H₅⁴⁺ as a trigonal bipyramid: a lower bound from the local energy of a combination of Slater functions

An electron moves around these fixed nuclei, with positions (x, y, z) in bohr:
  1: charge 1 at (0.58, 0, 0)
  2: charge 1 at (−0.29, 0.5, 0)
  3: charge 1 at (−0.29, −0.5, 0)
  4: charge 1 at (0, 0, 0.82)
  5: charge 1 at (0, 0, −0.82)
E is the ground-state energy. In atomic units, without the constant repulsion between the nuclei, H = −∇²/2 + V, where V is the sum over the nuclei of −(charge)/(distance from the nucleus). Write Δ for ∇².
A variational calculation with many Gaussians gives E ≈ −4.6801 (computed). The task is to prove a lower bound without a basis set.

Terms that are alike share a coefficient, and are written as sums:
  Σ is over all the nuclei
  Σ_A is over nuclei 1, 2 and 3
  Σ_B is over nuclei 4 and 5
  Σ_K is over the pairs (1, 2), (1, 3) and (2, 3), 1.0 apart
  Σ_L is over the pairs (1, 4), (1, 5), (2, 4), (2, 5), (3, 4) and (3, 5), 1.0 apart
  Σ_T is over the triple (1, 2, 3)
  Σ_U is over the triples (1, 2, 4), (1, 2, 5), (1, 3, 4), (1, 3, 5), (2, 3, 4) and (2, 3, 5)
Inside a sum, a, b and d are the electron's distances from the first, second and third nucleus. So |∇a| = 1 and Δa = 2/a, and c = ∇a·∇b is the cosine of the angle between the directions to the two nuclei. Also r² = x² + y² + z².

For a positive function P, which may have cusps but no kink across a surface, the local energy of φ = P is
  W = Hφ/φ = V − ΔP/(2P).
For any state ψ, integration by parts gives ⟨ψ|H − W|ψ⟩ = ∫|∇ψ − ψ∇φ/φ|²/2 ≥ 0, so E ≥ inf W (Barta's inequality). If P is a linear combination of fixed functions, W ≥ a given bound is one linear constraint on the coefficients for each point, so the best bound comes from linear programs, and needs no integrals. Only a few constraints are active. Adding a multiple of f to P changes W at the rate ((V − W)f − Δf/2)/P. The sum of these rates, weighted by the active constraints' Lagrange multipliers, is the rate at which the best bound starts to change, so it gives the coefficient's sign. The exception is an f that outgrows P far away, as a negative coefficient would then make P negative. Limits are for ε → 0⁺. Where W diverges, the constraint is that its leading coefficient is not negative, and the rates are those of that coefficient. The rates use the printed coefficients. Multipliers and optimized values are only computed. The multipliers add up to 1, apart from those where W diverges, and negligible ones are left out. “Proved” means that P > 0 and W ≥ the bound were verified for all configurations by interval arithmetic on boxes, with 1/r as a coordinate far away, and with each pole bounded through its coefficient. Proved bounds are rounded down, and the gaps and their percentages come from the bounds and E as printed.

Far away, W tends to −k²/2 if P falls off as exp(−kr), so the bound can only approach E if k ≤ √(−2E) ≈ 3.06. Start with equal orbitals on all the nuclei, P = Σ(exp(−2.8a)). At a nucleus, W has a pole with coefficient 2.8/P minus the charge. For one nucleus of each kind:
  nucleus 1: P ≈ 1.241, coefficient 1.256
  nucleus 4: P ≈ 1.191, coefficient 1.351
No pole is negative, and E ≥ −7.1 is proved, which leaves a gap of 2.4 to the computed E. W is lowest at (0, 0, 0), 0.58 from nuclei 1, 2 and 3, which is constraint (1).

Each new term comes from a scan of simple ones, with exponents and constants sized from the variational calculation. Every candidate in turn is added, with all the coefficients roughly optimized, and is set aside if that fails or makes them very large. One of the rest is picked by how close its bound comes to the computed E, with a penalty for a long formula. The other candidates shown are sampled afterwards, favouring those that gain, but leaving out any that beat it or nearly tie. Pairs of the candidates shown are tried too, though some may be skipped. A pair is kept only if it looks clearly better than those tried that include the term picked and have no tiny coefficient. The search also tries dropping a term that it added earlier. These tries are reported only when they are adopted.

Round 1. About 70 candidates are tried for a term βf, including these:
  f = Σ_B(exp(−2.8a)), Δf = Σ_B((7.84 − 5.6/a) exp(−2.8a)).
  f = Σ_B(a² exp(−4a)), Δf = Σ_B((6 − 24a + 16a²) exp(−4a)).
  f = Σ_K((a + b) exp(−1.4a − 1.4b)), Δf = Σ_K((2/a − 2.8(a + b)/a + 2/b − 2.8(a + b)/b − 5.6(1 + c) + 3.92(1 + c)(a + b)) exp(−1.4a − 1.4b)). It outgrows P far away, so β ≥ 0.
  f = Σ_K(ab exp(−1.4a − 1.4b)), Δf = Σ_K((2a/b + 2b/a − 2.8a(2 + c) − 2.8b(2 + c) + 2c + 3.92ab(1 + c)) exp(−1.4a − 1.4b)). It outgrows P far away, so β ≥ 0.
  f = Σ_L((a² − b²) exp(−4a)), Δf = Σ_L((−24a + 8b²/a + 16a² − 16b² + 16bc) exp(−4a)).
  f = Σ_U(exp(−0.94a − 0.94b − 0.94d)).
With all the coefficients optimized again:
  f | rate at (1) | best β | bound
  Σ_B(exp(−2.8a)) | −0.27 | −0.57 | −6.92
  Σ_B(a² exp(−4a)) | 0.10 | 6.6 | −6.59
  Σ_K((a + b) exp(−1.4a − 1.4b)) | 1.3 | 2.9 | −6.00
  Σ_K(ab exp(−1.4a − 1.4b)) | 0.31 | 2.2 | −6.63
  Σ_L((a² − b²) exp(−4a)) | 3.9 | 0.25 | −6.10
  Σ_U(exp(−0.94a − 0.94b − 0.94d)) | 3.5 | 3.8 | −4.99
Keep Σ_U(exp(−0.94a − 0.94b − 0.94d)), so that P = Σ(exp(−2.8a)) + β Σ_U(exp(−0.94a − 0.94b − 0.94d)).
With β = 4, E ≥ −5 is proved, which leaves a gap of 0.32.
At the optimum, the active constraint is:
  (1) (−0.9, 0.4, 0), 0.62 from nucleus 2: multiplier 1

Round 2. About 70 candidates are tried for a term γf, including these:
  f = Σ_K((a + b) exp(−1.4a − 1.4b)). It outgrows P far away, so γ ≥ 0.
  f = Σ_K(exp(−1.4a − 1.4b)), Δf = Σ_K((−2.8/a − 2.8/b + 3.92(1 + c)) exp(−1.4a − 1.4b)).
  f = Σ_A(a exp(−2.8a)), Δf = Σ_A((2/a − 11.2 + 7.84a) exp(−2.8a)). It outgrows P far away, so γ ≥ 0.
  f = Σ_L(b² exp(−2.8a)), Δf = Σ_L((6 − 5.6b²/a + 7.84b² − 11.2bc) exp(−2.8a)). It outgrows P far away, so γ ≥ 0.
  f = exp(−2.8√(2 + r²)), Δf = (7.84r²/(2 + r²) + 2.8r²/((2 + r²)√(2 + r²)) − 8.4/√(2 + r²)) exp(−2.8√(2 + r²)).
  f = Σ_K(b² exp(−2.8a) + a² exp(−2.8b)), Δf = Σ_K((6 − 5.6b²/a + 7.84b² − 11.2bc) exp(−2.8a) + (6 − 5.6a²/b + 7.84a² − 11.2ac) exp(−2.8b)). It outgrows P far away, so γ ≥ 0.
One more from the sample is left out, because its weighted sum of rates is unreliable.
With all the coefficients optimized again:
  f | rate at (1) | best γ | bound
  Σ_K((a + b) exp(−1.4a − 1.4b)) | 0.33 | 1.3 | −4.78
  Σ_K(exp(−1.4a − 1.4b)) | 0.040 | 0.70 | −4.97
  Σ_A(a exp(−2.8a)) | 0.25 | 0.94 | −4.84
  Σ_L(b² exp(−2.8a)) | 0.80 | 0.28 | −4.91
  exp(−2.8√(2 + r²)) | 0.0070 | 38 | −4.83
  Σ_K(b² exp(−2.8a) + a² exp(−2.8b)) | 0.96 | 0.21 | −4.91
Keep Σ_K((a + b) exp(−1.4a − 1.4b)), so that P = Σ(exp(−2.8a)) + β Σ_U(exp(−0.94a − 0.94b − 0.94d)) + γ Σ_K((a + b) exp(−1.4a − 1.4b)).
With γ = 1.3 and β = 4.3, E ≥ −4.785 is proved, which leaves a gap of 0.10.
At the optimum, the active constraint is:
  (1) (−0.54, 0.27, 0), 0.34 from nucleus 2: multiplier 1

Round 3. About 70 candidates are tried for a term δf, including these:
  f = Σ_K(exp(−1.4a − 1.4b)/(a + b)), Δf = Σ_K((−2.8/(a(a + b)) − 2.8/(b(a + b)) + 3.92(1 + c)/(a + b) − 2/(a(a + b)²) − 2/(b(a + b)²) + 5.6(1 + c)/(a + b)² + 4(1 + c)/(a + b)³) exp(−1.4a − 1.4b)).
  f = Σ_T(abd exp(−0.94a − 0.94b − 0.94d)).
  f = Σ_L((a + b) exp(−1.4a − 1.4b)), Δf = Σ_L((2/a − 2.8(a + b)/a + 2/b − 2.8(a + b)/b − 5.6(1 + c) + 3.92(1 + c)(a + b)) exp(−1.4a − 1.4b)).
  f = Σ_K(exp(−2a − 2b)), Δf = Σ_K((−4/a − 4/b + 8 + 8c) exp(−2a − 2b)).
  f = Σ_L(exp(−5a − 5b)), Δf = Σ_L((−10/a − 10/b + 50 + 50c) exp(−5a − 5b)).
  f = Σ_L(exp(−1.4a − 1.4b)/(a + b)), Δf = Σ_L((−2.8/(a(a + b)) − 2.8/(b(a + b)) + 3.92(1 + c)/(a + b) − 2/(a(a + b)²) − 2/(b(a + b)²) + 5.6(1 + c)/(a + b)² + 4(1 + c)/(a + b)³) exp(−1.4a − 1.4b)).
  f = Σ_L(ab exp(−1.4a − 1.4b)), Δf = Σ_L((2a/b + 2b/a − 2.8a(2 + c) − 2.8b(2 + c) + 2c + 3.92ab(1 + c)) exp(−1.4a − 1.4b)). It outgrows P far away, so δ ≥ 0.
With all the coefficients optimized again:
  f | rate at (1) | best δ | bound
  Σ_K(exp(−1.4a − 1.4b)/(a + b)) | 0.10 | 0.079 | −4.779
  Σ_T(abd exp(−0.94a − 0.94b − 0.94d)) | −0.045 | no gain (meaning under about 1% of what is left to gain)
  Σ_L((a + b) exp(−1.4a − 1.4b)) | −0.10 | −0.020 | −4.783
  Σ_K(exp(−2a − 2b)) | 0.068 | 0.12 | −4.779
  Σ_L(exp(−5a − 5b)) | −0.0094 | −3.4 | −4.754
  Σ_L(exp(−1.4a − 1.4b)/(a + b)) | −0.14 | −0.27 | −4.756
  Σ_L(ab exp(−1.4a − 1.4b)) | −0.11 | no gain
Keep Σ_L(exp(−5a − 5b)), so that P = Σ(exp(−2.8a)) + β Σ_U(exp(−0.94a − 0.94b − 0.94d)) + γ Σ_K((a + b) exp(−1.4a − 1.4b)) + δ Σ_L(exp(−5a − 5b)).
With δ = −3.4, γ = 1.2 and β = 4.3, E ≥ −4.756 is proved, which leaves a gap of 0.076.

So far, P = Σ(exp(−2.8a)) + 4.3 Σ_U(exp(−0.94a − 0.94b − 0.94d)) + 1.2 Σ_K((a + b) exp(−1.4a − 1.4b)) − 3.4 Σ_L(exp(−5a − 5b))
gives E ≥ −4.756. The gap is 1.6% of the binding energy, −E.

The search went further, and tried other values of k. Those steps are left out, as each gained little or was not proved, but they did lead to a better bound. The best one proved is E ≥ −4.748, which leaves a gap of 0.068, and comes from
  P = Σ(exp(−2.8a)) + 4.6 Σ_U(exp(−0.94a − 0.94b − 0.94d)) + 1.48 Σ_K((a + b) exp(−1.4a − 1.4b)) − 4 Σ_L(exp(−5a − 5b)) − 0.6 Σ_A(a² exp(−4a)).